Testing eleven moments of five fermion modes

The c are fermion operators, and n = c†c. Does any state have these means?
  (a) ⟨n₁⟩ = 0.32, ⟨n₂⟩ = 0.28, ⟨n₃⟩ = 0.72, ⟨n₁n₂⟩ = 0.24, ⟨n₁n₃⟩ = 0.08, ⟨n₂n₄⟩ = 0.2, ⟨n₃n₅⟩ = 0.68, ⟨n₁c†₂c₃⟩ = 0.04, ⟨c†₁c†₄c₃c₂⟩ = 0, ⟨c†₁c†₅c₃c₂⟩ = 0, ⟨c†₂c†₅c₄c₃⟩ = 0
  (b) ⟨n₁⟩ = 0.8, ⟨n₂⟩ = 0.3, ⟨n₃⟩ = 0.9, ⟨n₁n₂⟩ = 0.1, ⟨n₁n₃⟩ = 0.7, ⟨n₂n₄⟩ = 0.1, ⟨n₃n₅⟩ = 0.55, ⟨n₁c†₂c₃⟩ = −0.25, ⟨c†₁c†₄c₃c₂⟩ = 0.1, ⟨c†₁c†₅c₃c₂⟩ = −0.1, ⟨c†₂c†₅c₄c₃⟩ = 0.1
  (c) ⟨n₁⟩ = 0.36, ⟨n₂⟩ = 0.48, ⟨n₃⟩ = 0.26, ⟨n₁n₂⟩ = 0.08, ⟨n₁n₃⟩ = 0.02, ⟨n₂n₄⟩ = 0.32, ⟨n₃n₅⟩ = 0.08, ⟨n₁c†₂c₃⟩ = −0.04, ⟨c†₁c†₄c₃c₂⟩ = 0.08, ⟨c†₁c†₅c₃c₂⟩ = 0.12, ⟨c†₂c†₅c₄c₃⟩ = 0
  (d) ⟨n₁⟩ = 0.35, ⟨n₂⟩ = 0.85, ⟨n₃⟩ = 0.55, ⟨n₁n₂⟩ = 0.2, ⟨n₁n₃⟩ = 0.1, ⟨n₂n₄⟩ = 0.45, ⟨n₃n₅⟩ = 0.05, ⟨n₁c†₂c₃⟩ = 0.05, ⟨c†₁c†₄c₃c₂⟩ = −0.3, ⟨c†₁c†₅c₃c₂⟩ = −0.1, ⟨c†₂c†₅c₄c₃⟩ = 0.2

(a) For A = x₁·c†₂c₁ + x₂·c†₃c₁ + x₃·c†₄c₂ + x₄·c†₅c₃ with real x, every state has ⟨A†A⟩ = xᵀMx ≥ 0 (the G condition). Here Mᵢⱼ is the real part of ⟨Oᵢ†Oⱼ⟩, for the operators O in A. The given means are real, so the adjoint of each operator has the same mean:
  M₁₁ = ⟨n₁⟩ − ⟨n₁n₂⟩; M₁₂ = −⟨n₁c†₂c₃⟩; M₁₃ = 0; M₁₄ = ⟨c†₁c†₅c₃c₂⟩
  M₂₂ = ⟨n₁⟩ − ⟨n₁n₃⟩; M₂₃ = −⟨c†₁c†₄c₃c₂⟩; M₂₄ = 0
  M₃₃ = ⟨n₂⟩ − ⟨n₂n₄⟩; M₃₄ = −⟨c†₂c†₅c₄c₃⟩
  M₄₄ = ⟨n₃⟩ − ⟨n₃n₅⟩
With the given numbers, M = [[0.08, −0.04, 0, 0], [−0.04, 0.24, 0, 0], [0, 0, 0.08, 0], [0, 0, 0, 0.04]]. No principal 2 × 2 minor is negative. Completing squares,
  25xᵀMx = 2x₃² + x₄² + (1/2)(2x₁ − x₂)² + (11/2)x₂².

No square has a negative coefficient, which proves nothing by itself. But the means are those of |11100⟩ − 2|11010⟩ + |11001⟩ + |10101⟩ + |10011⟩ + |01011⟩ + 4|00111⟩ (created in the order of the modes), of squared norm 25.

(b) With the given numbers, M = [[0.7, 0.25, 0, −0.1], [0.25, 0.1, −0.1, 0], [0, −0.1, 0.2, −0.1], [−0.1, 0, −0.1, 0.35]]. Completing squares,
  20xᵀMx = (1/2)(5x₁ + 2x₂ − 2x₃)² + (1/2)(5x₁ + 2x₃ − 2x₄)² + (1/5)(3x₁ + 5x₄)² − (64/5)x₁².

The squared forms are independent, so a negative coefficient makes xᵀMx negative for some x, and no state has these means. For example, A = c†₂c₁ − 2c†₃c₁ − c†₄c₂ demands 5⟨n₁⟩ + ⟨n₂⟩ − ⟨n₁n₂⟩ − 4⟨n₁n₃⟩ − ⟨n₂n₄⟩ + 4⟨n₁c†₂c₃⟩ − 4⟨c†₁c†₄c₃c₂⟩ ≥ 0, but 5·0.8 + 0.3 − 0.1 − 4·0.7 − 0.1 + 4·(−0.25) − 4·0.1 = −0.1.

(c) With the given numbers, M = [[0.28, 0.04, 0, 0.12], [0.04, 0.34, −0.08, 0], [0, −0.08, 0.16, 0], [0.12, 0, 0, 0.18]]. Completing squares,
  50xᵀMx = 2(−x₂ + 2x₃)² + (2x₁ + 3x₄)² + (2/5)(5x₁ + x₂)² + (73/5)x₂².

The means pass, and are those of −2|11000⟩ + |10100⟩ + 2|10010⟩ + 3|10001⟩ + 2|01100⟩ + 4|01010⟩ − 2|00110⟩ − 2|00101⟩ + 2|00011⟩, of squared norm 50.

(d) With the given numbers, M = [[0.15, −0.05, 0, −0.1], [−0.05, 0.25, 0.3, 0], [0, 0.3, 0.4, −0.2], [−0.1, 0, −0.2, 0.5]]. Completing squares,
  20xᵀMx = (1/3)(3x₁ − x₂ − 2x₄)² + (1/2)(3x₂ + 4x₃ − 2x₄)² + (1/6)(x₂ + 14x₄)² − 26x₄².

No state has these means: A = 2c†₃c₁ − 2c†₄c₂ − c†₅c₃ demands 4⟨n₁⟩ + 4⟨n₂⟩ + ⟨n₃⟩ − 4⟨n₁n₃⟩ − 4⟨n₂n₄⟩ − ⟨n₃n₅⟩ + 8⟨c†₁c†₄c₃c₂⟩ − 4⟨c†₂c†₅c₄c₃⟩ ≥ 0, but 4·0.35 + 4·0.85 + 0.55 − 4·0.1 − 4·0.45 − 0.05 + 8·(−0.3) − 4·0.2 = −0.1.